Charge transfer with seven strictly correlated electrons on 8 sites of a Lieb lattice

A finite lattice model has seven electrons, at most two per site. The sites are A (2,0), B (2,1), C (0,2), D (2,2), E (0,3), F (1,3), G (2,3), H (3,3):

      A
      B
  C   D
  E F G H

The screened pair energy 100 exp(−r/3)/r is rounded to w = 72, 44, 26, 21, 14, 12, 11, 8 at squared distances r² = 1, 2, 4, 5, 8, 9, 10, 13. A pair on one site has w = 110. For 0 ≤ x ≤ 1 the mean occupations are ρ = A 1.3, B x, C 1.8 − x, D 1.7 − x, E 0.6, F 1, G x, H 0.6. A plan is a mixture of configurations (lists of occupied sites) with these means, and V(x) is the least mean repulsion of any plan.

The pair energies are
    A   B   C   D   E   F   G   H
A 110  72  14  26   8  11  12  11
B     110  21  72  14  21  26  21
C         110  26  72  44  21  11
D             110  21  44  72  44
E                 110  72  26  12
F                     110  72  26
G                         110  72
H                             110

Lower bounds. For a potential u on the sites, let c be the least of repulsion minus summed u over the 1016 configurations. Averaging over a plan gives V(x) ≥ c + Σ u_i ρ_i(x), a line of slope u_B + u_G − u_C − u_D. Each u below is optimal at the stated x, and a configuration that attains c is in brackets.
1. At x = 0, u = (48, 89, 145, 138, 119, 138, 96, 0) has c = 725 − 739 = −14 (AACCDEG) and Σuρ = 767.4 − 98x, so V ≥ 753.4 − 98x.
2. At x = 1, u = (36, 81, 3, 97, 24, 81, 92, 0) has c = 721 − 380 = 341 (AACDEGG) and Σuρ = 312.5 + 73x, so V ≥ 653.5 + 73x.
3. Lines 1 and 2 cross at x ≈ 0.58, where u = (34, 80, 68, 130, 43, 100, 102, 0) has c = 744 − 536 = 208 (AACCDFG) and Σuρ = 513.4 − 16x, so V ≥ 721.4 − 16x.
4. Lines 1 and 3 cross at x ≈ 0.39, where u = (43, 89, 144, 139, 119, 142, 102, 0) has c = 744 − 757 = −13 (AACCDFG) and Σuρ = 764.8 − 92x, so V ≥ 751.8 − 92x.
5. Lines 2 and 3 cross at x ≈ 0.76, where u = (64, 110, 66, 127, 39, 96, 100, 0) has c = 744 − 583 = 161 (AACCDFG) and Σuρ = 537.3 + 17x, so V ≥ 698.3 + 17x.
6. Lines 1 and 4 cross at x ≈ 0.27, where u = (47, 88, 144, 138, 119, 138, 97, 0) has c = 725 − 736 = −11 (AACCDEG) and Σuρ = 764.3 − 97x, so V ≥ 753.3 − 97x.

Upper bounds. At both ends, and wherever the highest line changes, a plan attains it:
x = 0: 0.4 ACCDDEF + 0.3 ACCDDFH + 0.2 AACDEFH + 0.1 AACCDFH costs 0.4·857 + 0.3·738 + 0.2·622 + 0.1·648 = 753.4.
Lines 1 and 6, x = 0.1: 0.3 ACCDDEF + 0.3 ACCDDFH + 0.2 AACDEFH + 0.1 AACCDFG + 0.1 ABCDEFH costs 0.3·857 + 0.3·738 + 0.2·622 + 0.1·744 + 0.1·663 = 743.6.
Lines 6 and 4, x = 1.5/5 = 0.3: 0.3 AACCDFG + 0.3 ABCDEFH + 0.2 ACDDEFH + 0.1 ACCDDEF + 0.1 ACCDDFH costs 0.3·744 + 0.3·663 + 0.2·713 + 0.1·857 + 0.1·738 = 724.2.
Lines 4 and 3, x = 30.4/76 = 0.4: 0.3 AACCDFG + 0.3 ABCDEFH + 0.3 ACDDEFH + 0.1 ABCCDFG costs 0.3·744 + 0.3·663 + 0.3·713 + 0.1·790 = 715.
Lines 3 and 5, x = 23.1/33 = 0.7: 0.3 AACDEGG + 0.3 ABCDEFH + 0.3 ABCDFFH + 0.1 ABCCDFG costs 0.3·721 + 0.3·663 + 0.3·720 + 0.1·790 = 710.2.
Lines 5 and 2, x = 44.8/56 = 0.8: 0.4 ABCDFFH + 0.3 AACDEGG + 0.2 ABCDEFH + 0.1 ABBCEGG costs 0.4·720 + 0.3·721 + 0.2·663 + 0.1·750 = 711.9.
x = 1: 0.4 ABCDFFH + 0.3 ABBCEGG + 0.2 AADEFGH + 0.1 AACDEGG costs 0.4·720 + 0.3·750 + 0.2·707 + 0.1·721 = 726.5.
Mixing neighbouring plans attains it in between, so V is exact throughout. Its greatest sag below its end-to-end chord is 27.64, and relative to that the largest gap was 58% with 2 lines, 7.5% with 3 or 4 and 0.60% with 5.

At a kink two potentials are optimal, so their difference stops a combination of counts n from fluctuating:
x | slope | in every optimal plan
0.1 | −98 → −97 | n(G) − n(ABC) = −3
0.3 | −97 → −92 | 5n(G) + 4n(F) + n(BD) − 4n(A) = 2, and also n(BDG) = 2
0.4 | −92 → −16 | 9n(GH) − 33n(F) − 67n(CE) = −158, and also n(CE) = 2
0.7 | −16 → 17 | 34n(AB) + 4n(H) + 2n(CG) + n(D) = 75, and also n(D) = 1
0.8 | 17 → 73 | 15n(H) + 7n(G) − 13n(A) − 14n(B) − 15n(D) − 48n(C) = −75, and also n(C) = 1
For any bias b between −92 and −16, V(x) − bx is least at x = 0.4.